The third gap of the optical superlattice −3 cos 2x − 6 cos 4x + 10 cos 8x

An atom on the infinite line has H = −d²/dx² + V with V = −3 cos 2x − 6 cos 4x + 10 cos 8x, of period π, in recoil units. Bound the gap between bands 3 and 4.

Bounds are rounded outwards (lower ones down, upper ones up). Percentages, and bounds on the gap for this V, come from the printed numbers.

V is even, so by Floquet theory gap n lies between the levels aₙ and bₙ that grow out of cos nx and sin nx. Here they are a₃ and b₃, of antiperiod π. Subdividing the period proves V ≥ v = −12.8, against −19 from the amplitudes alone.

a₃ is the second level among cos x, cos 3x, cos 5x, …, where
V cos x = −1.5 cos x − 4.5 cos 3x − 3 cos 5x + 5 cos 7x + 5 cos 9x
V cos 3x = −4.5 cos x + 3.5 cos 5x − 3 cos 7x + 5 cos 11x
V cos 5x = −3 cos x + 3.5 cos 3x − 1.5 cos 7x − 3 cos 9x + 5 cos 13x
V cos 7x = 5 cos x − 3 cos 3x − 1.5 cos 5x − 1.5 cos 9x − 3 cos 11x + 5 cos 15x
V cos 9x = 5 cos x − 3 cos 5x − 1.5 cos 7x − 1.5 cos 11x − 3 cos 13x + 5 cos 17x
Twice the mean of f(H − E)g, for f and g up to cos 9x, is the matrix

  [−0.5 − E, −4.5, −3, 5, 5]
  [−4.5, 9 − E, 3.5, −3, 0]
  [−3, 3.5, 25 − E, −1.5, −3]
  [5, −3, −1.5, 49 − E, −1.5]
  [5, 0, −3, −1.5, 81 − E]

At E = 9.18 its pivots in Gaussian elimination (exact in sign) are −9.68, 1.91, 4.22, 1.04 and −5.03. As two are negative, min–max gives a₃ < 9.18. On the omitted waves H − E ≥ q² + v − E, where q ≥ 11 is the wave number. So the Schur complement is at least the matrix minus Σ uuᵀ/(q² + v − E), with u each wave's column of couplings. For the lower bound take E = 8.98:

omitted | u | denominator
cos 11x | (0, 5, 0, −3, −1.5) | 121 − 12.8 − 8.98 = 99.22
cos 13x | (0, 0, 5, 0, −3) | 169 − 12.8 − 8.98 = 147.22
cos 15x | (0, 0, 0, 5, 0) | 225 − 12.8 − 8.98 = 203.22
cos 17x | (0, 0, 0, 0, 5) | 289 − 12.8 − 8.98 = 267.22

The entries that change are
(2, 2): 0.02 − 25/99.22 ≈ −0.23197
(2, 4): −3 + 15/99.22 ≈ −2.84882
(2, 5): 0 + 7.5/99.22 ≈ 0.07559
(3, 3): 16.02 − 25/147.22 ≈ 15.85019
(3, 5): −3 + 15/147.22 ≈ −2.89811
(4, 4): 40.02 − 9/99.22 − 25/203.22 ≈ 39.80627
(4, 5): −1.5 − 4.5/99.22 ≈ −1.54535
(5, 5): 72.02 − 2.25/99.22 − 9/147.22 − 25/267.22 ≈ 71.84263

The pivots become −9.48, 1.90, 4.07, 1.40 and 14.0. As only one is negative, a₃ ≥ 8.98.

b₃ is the second level among sin x, sin 3x, sin 5x, …, where
V sin x = 1.5 sin x + 1.5 sin 3x − 3 sin 5x − 5 sin 7x + 5 sin 9x
V sin 3x = 1.5 sin x − 6.5 sin 5x − 3 sin 7x + 5 sin 11x
V sin 5x = −3 sin x − 6.5 sin 3x − 1.5 sin 7x − 3 sin 9x + 5 sin 13x
V sin 7x = −5 sin x − 3 sin 3x − 1.5 sin 5x − 1.5 sin 9x − 3 sin 11x + 5 sin 15x
V sin 9x = 5 sin x − 3 sin 5x − 1.5 sin 7x − 1.5 sin 11x − 3 sin 13x + 5 sin 17x
Up to sin 9x the matrix is

  [2.5 − E, 1.5, −3, −5, 5]
  [1.5, 9 − E, −6.5, −3, 0]
  [−3, −6.5, 25 − E, −1.5, −3]
  [−5, −3, −1.5, 49 − E, −1.5]
  [5, 0, −3, −1.5, 81 − E]

At E = 6.42 its pivots are −3.92, 3.15, 2.33, 1.87 and −25.8. As two are negative, b₃ < 6.42. For the lower bound take E = 6.2:

omitted | u | denominator
sin 11x | (0, 5, 0, −3, −1.5) | 121 − 12.8 − 6.2 = 102
sin 13x | (0, 0, 5, 0, −3) | 169 − 12.8 − 6.2 = 150
sin 15x | (0, 0, 0, 5, 0) | 225 − 12.8 − 6.2 = 206
sin 17x | (0, 0, 0, 0, 5) | 289 − 12.8 − 6.2 = 270

The entries that change are
(2, 2): 2.8 − 25/102 ≈ 2.5549
(2, 4): −3 + 15/102 ≈ −2.8529
(2, 5): 0 + 7.5/102 ≈ 0.0735
(3, 3): 18.8 − 25/150 ≈ 18.6333
(3, 5): −3 + 15/150 ≈ −2.9000
(4, 4): 42.8 − 9/102 − 25/206 ≈ 42.5904
(4, 5): −1.5 − 4.5/102 ≈ −1.5441
(5, 5): 74.8 − 2.25/102 − 9/150 − 25/270 ≈ 74.6253

The pivots become −3.70, 3.16, 2.24, 2.82 and 21.3. As only one is negative, b₃ ≥ 6.2.

So 2.56 ≤ a₃ − b₃ ≤ 2.98. With other numbers of waves in each sector:

waves | b₃ | a₃ | uncertainty/gap | time
2 | [3.8, 9.4] | [6.6, 10.8] | 353% | 3 ms
3 | [6.07, 6.73] | [8.78, 9.58] | 53% | 2 ms
4 | [6.19, 6.44] | [8.97, 9.20] | 17% | 2 ms
5 | [6.20, 6.42] | [8.98, 9.18] | 15% | 2 ms
6 | [6.224, 6.245] | [9.003, 9.016] | 1.2% | 2 ms
7 | [6.2256, 6.2272] | [9.0046, 9.0065] | 0.13% | 2 ms
8 | [6.22572, 6.22587] | [9.00478, 9.00490] | 0.0097% | 2 ms
9 | [6.22572, 6.22584] | [9.00478, 9.00489] | 0.0083% | 2 ms
10 | [6.2257273, 6.2257343] | [9.0047866, 9.0047906] | 0.00040% | 2 ms

The gap therefore lies in [2.7790523, 2.7790633].

Perturbatively, a₃ − b₃ is about twice the amplitude for scattering from wave number −3 to 3. Keeping only forward steps:
−3 → −1 → 1 → 3: (−1.5)×(−1.5)×(−1.5)/(8×8) ≈ −0.05273
−3 → −1 → 3: (−1.5)×(−3)/8 ≈ 0.5625
−3 → 1 → 3: (−3)×(−1.5)/8 ≈ 0.5625
Twice their sum is about 2.14, which is 0.770 times the true value.

Changing one amplitude:

amplitude of cos 8x | a₃ − b₃
−10 | [0.573, 0.574]
0 | [1.76, 1.77]
5 | [2.36, 2.37]
10 | [2.77, 2.78]
20 | [3.06, 3.07]
30 | [2.85, 2.86]